A sum of squares for an Anderson impurity model on a tetrahedron

The operator cᵢσ removes an electron of spin σ, with nᵢσ = c†ᵢσcᵢσ and nᵢ = nᵢ↑ + nᵢ↓. Summing over both spins, over all sites and over the bonds 1–2, 1–3, 1–4, 2–3, 2–4, 3–4, H = −Σ t(c†ᵢσcⱼσ + h.c.) + Σ U nᵢ↑nᵢ↓ + Σ ε nᵢ. There are N particles. Enclose the lowest eigenvalue E₀ for
  (a) t = 1; U = 6 on site 1 and 0 elsewhere; ε = −5 on site 1 and 0 elsewhere; N = 4
  (b) t = −1; U = 6 on site 1 and 0 elsewhere; ε = −1 on site 1 and 0 elsewhere; N = 3

Bounds are rounded outwards (lower ones down, upper ones up). Unless stated otherwise, percentages come from the rounded numbers as printed.

(a) The aim is to write the energy as a constant plus squares A†A, whose means cannot be negative. H is unchanged by complex conjugation, ↑ ↔ ↓ and the site permutations (2 3 4) and (2 3). Average the ground state over the group that these generate, and write ≃ between operators that then have equal means. Then H ≃ −10n₁↑ − 12c†₁↑c₂↑ − 12c†₂↑c₃↑ + 6n₁↑n₁↓. Take
  A₁ = c†₁↑ + c†₂↑ + c†₃↑ + c†₄↑
    A₁†A₁ = 4 − n₁↑ − n₂↑ − n₃↑ − n₄↑ − (c†₁↑c₂↑ + c†₁↑c₃↑ + c†₁↑c₄↑ + c†₂↑c₃↑ + c†₂↑c₄↑ + c†₃↑c₄↑ + h.c.) ≃ 4 − n₁↑ − 3n₂↑ − 6c†₁↑c₂↑ − 6c†₂↑c₃↑
  A₂ = 1 − n₁↑ − n₁↓ + n₁↑n₁↓
    A₂² = 1 − n₁↑ − n₁↓ + n₁↑n₁↓ ≃ 1 − 2n₁↑ + n₁↑n₁↓
  (Σn − 4) ≃ −4 + 2n₁↑ + 6n₂↑, whose mean is 0
Let W = 2A₁†A₁ + 5A₂² + (Σn − 4), and compare it with the energy term by term:
operator | coefficient in W | in H
c†₁↑c₂↑ | 2·(−6) = −12 | −12
c†₂↑c₃↑ | 2·(−6) = −12 | −12
n₁↑n₁↓ | 5 | 6
n₁↑ | 2·(−1) + 5·(−2) + 2 = −10 | −10
n₂↑ | 2·(−3) + 6 = 0 | 0
1 | 2·4 + 5 − 4 = 9 | 0
So H ≃ W − 9 + n₁↑n₁↓. As ⟨W⟩ ≥ 0 and products of n's have means in [0, 1] and the other terms in [−½, ½], E₀ ≥ −9.

For an upper bound, take the state (unnormalized; a ket lists its sites' occupations 0, ↑, ↓ or 2, and its own creation operators stand in the order of those sites, ↑ before ↓):
  2|2200⟩ − |2↑↓0⟩ − 2|2↓↑0⟩ − 2|2↓0↑⟩ − |2020⟩ + |20↓↑⟩ + 4|↑2↓0⟩ + 4|↑20↓⟩ − 4|↑↓20⟩ − 4|↑↓↑↓⟩ + 4|↑↓↓↑⟩ − 4|↑↓02⟩ on sites 1, 2, 3 and 4, with ⟨c†₁↑c₂↑⟩ = ⟨c†₁↑c₃↑⟩ = ⟨c†₁↑c₄↑⟩ = ⟨c†₂↓c₄↓⟩ = 0, ⟨c†₁↓c₂↓⟩ = 4/37, ⟨c†₁↓c₃↓⟩ = ⟨c†₁↓c₄↓⟩ = 8/37, ⟨c†₂↑c₃↑⟩ = ⟨c†₂↑c₄↑⟩ = ⟨c†₃↑c₄↑⟩ = 1/3, ⟨c†₂↓c₃↓⟩ = −2/37, ⟨c†₃↓c₄↓⟩ = 16/37, ⟨n₁↑n₁↓⟩ = ⟨n₁↓⟩ = 5/37, ⟨n₁↑⟩ = 1
This gives −2·(4/37) − 4·(8/37) − 6·(1/3) − 2·(−2/37) − 2·(16/37) = −142/37 from the hopping, 6·(5/37) = 30/37 from the interaction and −5 − 5·(5/37) = −210/37 from the site terms. So ⟨H⟩ = −322/37 ≤ −8.7027.

Hence −9 ≤ E₀ ≤ −8.7027, a gap of 7.7% of the energy that the trial state gains by hopping (3.838). Numerically (uncertified) E₀ ≈ −8.7913, so the lower bound has 70% of the slack. Of the unrounded lower bound's slack in the ground state, in shares rounded to add up, the squares in turn hold 17%, 0%, and the leftover terms 83%.

(b) Average as before. Then H ≃ −2n₁↑ + 12c†₁↑c₂↑ + 12c†₂↑c₃↑ + 6n₁↑n₁↓. Take
  A₁ = c₁↑ + c₂↑ + c₃↑ + c₄↑
    A₁†A₁ = n₁↑ + n₂↑ + n₃↑ + n₄↑ + (c†₁↑c₂↑ + c†₁↑c₃↑ + c†₁↑c₄↑ + c†₂↑c₃↑ + c†₂↑c₄↑ + c†₃↑c₄↑ + h.c.) ≃ n₁↑ + 3n₂↑ + 6c†₁↑c₂↑ + 6c†₂↑c₃↑
  A₂ = c†₁↑c†₁↓ (a Q condition, as squares of pairs c†c† are called)
    A₂†A₂ = 1 − n₁↑ − n₁↓ + n₁↑n₁↓ ≃ 1 − 2n₁↑ + n₁↑n₁↓
  (Σn − 3) ≃ −3 + 2n₁↑ + 6n₂↑, whose mean is 0
Let W = 2A₁†A₁ + A₂†A₂ − (Σn − 3):
operator | in W | in H
c†₁↑c₂↑ | 2·6 = 12 | 12
c†₂↑c₃↑ | 2·6 = 12 | 12
n₁↑n₁↓ | 1 | 6
n₁↑ | 2 − 2 − 2 = −2 | −2
n₂↑ | 2·3 − 6 = 0 | 0
1 | 1 + 3 = 4 | 0
So H ≃ W − 4 + 5n₁↑n₁↓. Thus E₀ ≥ −4.

For an upper bound, take the product:
  4|↑20⟩ − 4|↑↑↓⟩ + 4|↑↓↑⟩ + 4|↑02⟩ − 3|02↑⟩ − 3|0↑2⟩ on sites 1, 2 and 4, with ⟨c†₁↑c₂↑⟩ = ⟨c†₁↑c₄↑⟩ = −12/41, ⟨c†₁↓c₂↓⟩ = ⟨c†₁↓c₄↓⟩ = ⟨n₁↑n₁↓⟩ = ⟨n₁↓⟩ = 0, ⟨c†₂↑c₄↑⟩ = −16/41, ⟨c†₂↓c₄↓⟩ = −1/2, ⟨n₁↑⟩ = 32/41
  |0⟩ on site 3
The blocks are created one after another. Between two of them, hopping has mean 0, and densities are independent. This gives 4·(−12/41) + 2·(−16/41) + 2·(−1/2) = −121/41 from the hopping, 0 from the interaction and −32/41 from the site terms. So ⟨H⟩ = −153/41 ≤ −3.7317.

Hence −4 ≤ E₀ ≤ −3.7317, a gap of 9.1% of the energy that the trial state gains by hopping (2.951). Numerically E₀ ≈ −3.7913, so the lower bound has 78% of the slack. The squares hold 17%, 83%, and the leftover terms 0%.